The ²D terms of g¹⁵ with a reversed quadrupole force: a test of Hund's first rule by pair counting

15 electrons occupy the 18 states of one l = 4 shell, without spin–orbit coupling. With n_λ the number of pairs of orbital angular momentum λ,
H = 79 n₀ − 100 n₁ − 46 n₂ − 53 n₃ + 23 n₄ + 31 n₅ + 72 n₆ − 2 n₇ − 38 n₈,
scaled and rounded from Coulomb repulsion on a sphere's surface, with the monopole part dropped and the quadrupole part reversed. Bound E, the lowest of the two ²D terms, and compare it with the term that Hund's rules pick.

Bounds are rounded outwards (lower ones down, upper ones up), and the distance to Hund's term down. Gaps and percentages come from the printed numbers.

Hund's term ⁴M occurs once and contains the determinant with m = 4, …, −4 up and m = 4, 3, 2, 1, 0, −1 down. That has n₀ = 2/3, n₁ = 6, n₂ = 10/3, n₃ = 14, n₄ = 6, n₅ = 295/13, n₆ = 26/3, n₇ = 420/13 and n₈ = 34/3, so E(⁴M) ≈ −472.49.

Minimizing ⟨H⟩ over mean n_λ ≥ 0, under conditions that every state obeys, bounds E from below. Of the 105 pairs, spin 1/2 makes Y = n₁ + n₃ + n₅ + n₇ = S(S + 1)/2 + 3·15·13/8 = 147/2 triplets. L = 2 fixes X = 2 n₁ + 6 n₂ + 12 n₃ + 20 n₄ + 30 n₅ + 42 n₆ + 56 n₇ + 72 n₈ at 6 + 15·13·20 = 3906. So E ≥ −5841.2, at n₁ = 413/9, n₇ = 497/18 and n₈ = 63/2. The squares of the charge and spin multipoles of rank k ≤ 8 can't be negative: G_k = 15 + 2 Σ R_k n_λ ≥ 0 and G′_k = 45 + 2 (Σ_(λ odd) − 3 Σ_(λ even)) R_k n_λ ≥ 0, with the 6j symbol R_k = 9(−1)^λ{4 4 λ; 4 4 k}. The three holes form pairs too. In a channel of w = 2λ + 1 (singlet) or 3(2λ + 1) (triplet) states, reordering the operators counts h_λ = n_λ + w(1 − 2·15/18) ≥ 0 of them, so n₀ ≥ 2/3, n₁ ≥ 6, n₂ ≥ 10/3, n₃ ≥ 14, n₄ ≥ 6, n₅ ≥ 22, n₆ ≥ 26/3, n₇ ≥ 30 and n₈ ≥ 34/3. With v particles unpaired (the seniority), the quasi-spin Casimir gives n₀ = (15 − v)(5 − v)/36. Only v = 3 occurs here, so n₀ = 2/3.

Each step imposes the violated condition that raises the bound most. Only the closest runners-up are named, and bounds come from the unrounded minima.
1. G₈ = 15 + (24310 n₀ − 19448 n₁ + 12376 n₂ − 6188 n₃ + 2380 n₄ − 680 n₅ + 136 n₆ − 17 n₇ + n₈)/12155 is −58.5 there. Imposing G₈ ≥ 0 gives E ≥ −3689.2, at n₂ ≈ 7.69, n₃ ≈ 44.78, n₇ ≈ 28.72 and n₈ ≈ 23.81. In its place, n₅ ≥ 22 would give −4077.1, G′₃ (which was −95) would give −4332.2 and G′₁ (which was −171) would give −4390.6.
2. Imposing n₅ ≥ 22 gives E ≥ −2508.1, at n₂ ≈ 4.66, n₃ ≈ 36.33, n₅ = 22, n₇ ≈ 15.17 and n₈ ≈ 26.84. In its place, n₆ ≥ 26/3 would give −2553.7, G′₂ (which was −49) would give −2584.1 and n₄ ≥ 6 would give −3145.4.
3. G′₂ = 45 − (4620 n₀ − 1309 n₁ + 2649 n₂ − 334 n₃ − 690 n₄ + 665 n₅ − 2373 n₆ + 392 n₇ + 2352 n₈)/770 is −64.0 there. Imposing G′₂ ≥ 0 gives E ≥ −1076.3, at n₂ ≈ 2.47, n₃ ≈ 32.17, n₅ = 22, n₆ ≈ 10.93, n₇ ≈ 19.33 and n₈ ≈ 18.11. In its place, n₆ ≥ 26/3 would give −1372.6.
4. Imposing n₀ ≥ 2/3 gives E ≥ −991.1, at n₀ = 2/3, n₂ ≈ 1.37, n₃ ≈ 32.60, n₅ = 22, n₆ ≈ 11.11, n₇ ≈ 18.90 and n₈ ≈ 18.35. In its place, n₄ ≥ 6 would give −1021.3.
5. Imposing n₄ ≥ 6 gives E ≥ −935.4, at n₀ = 2/3, n₁ ≈ 1.03, n₃ ≈ 28.85, n₄ = 6, n₅ = 22, n₆ ≈ 7.37, n₇ ≈ 21.62 and n₈ ≈ 17.46. In its place, G′₁ (which was −77) would give −983.8.
6. Imposing n₆ ≥ 26/3 gives E ≥ −764.5, at n₀ = 2/3, n₁ ≈ 1.50, n₃ ≈ 27.38, n₄ = 6, n₅ = 22, n₆ = 26/3, n₇ ≈ 22.61 and n₈ = 97/6. In its place, n₇ ≥ 30 would give −930.0.
7. Imposing n₇ ≥ 30 gives E ≥ −749.4, at n₀ = 2/3, n₁ ≈ 8.54, n₂ ≈ 3.86, n₃ ≈ 12.96, n₄ = 6, n₅ = 22, n₆ = 26/3, n₇ = 30 and n₈ ≈ 12.31. In its place, G′₁ (which was −47) would give −750.5.
8. Imposing n₃ ≥ 14 gives E ≥ −701.8, at n₀ = 2/3, n₁ = 15/2, n₂ = 265/66, n₃ = 14, n₄ = 6, n₅ = 22, n₆ = 26/3, n₇ = 30 and n₈ = 401/33. In its place, G₃ (which was −0.80) would give −728.5.
Now all 25 hold. The linear program's multipliers give a certificate, in which no term after the first is negative in this sector. Using Σ n_λ = 105,
H = −23159/33 + (4211/33) h₅ + (1383/11) h₀ + (2221/33) h₄ + (1250/11) h₆ + (1006/11) h₇ + (1511/33) h₃ − (1766/33) (Y − 147/2) + (4/33) (X − 3906) ≥ −23159/33.

The best ²D vector in 26 determinants, with n_λ ≈ 0.67, 6.00, 3.70, 15.40, 6.17, 22.10, 9.64, 30.00, 11.33, gives E ≤ −503.6. Its excess of 198.2 over −701.8 comes from the certificate's terms (multiplier times value in the unrounded state), led by (1250/11)·0.969 for h₆ (56%), (1511/33)·1.40 for h₃ (32%), (4211/33)·0.0998 for h₅ (6%) and (2221/33)·0.166 for h₄ (6%). The linear program (6 ms) leaves a gap of 637% of 31.1, that vector's distance to ⁴M. For O cubic in the fermion operators, O†O + OO† ≥ 0 has no three-body part. These T1 and T2 conditions (0.1 s) don't change the figure.
So −229.4 ≤ E − E(⁴M) ≤ −31.1. The trial state proves that ⁴M isn't the ground term.

Lower and upper bounds on the lowest term of each of these types, measured from ⁴M:
term | how many | linear program | + T1, T2 | at most
²P | 1 | −229.9 | −229.9 | 3.6
²D | 2 | −229.4 | −229.4 | −31.1
²F | 2 | −228.7 | −228.7 | −108.6
²G | 3 | −227.7 | −227.7 | −199.9
²H | 3 | −226.5 | −226.5 | −171.4
²I | 2 | −225.1 | −212.0 | −114.4
²K | 2 | −208.1 | −194.7 | −64.6
²L | 2 | −185.9 | −174.5 | −4.2
²M | 1 | −153.2 | −150.3 | 5.3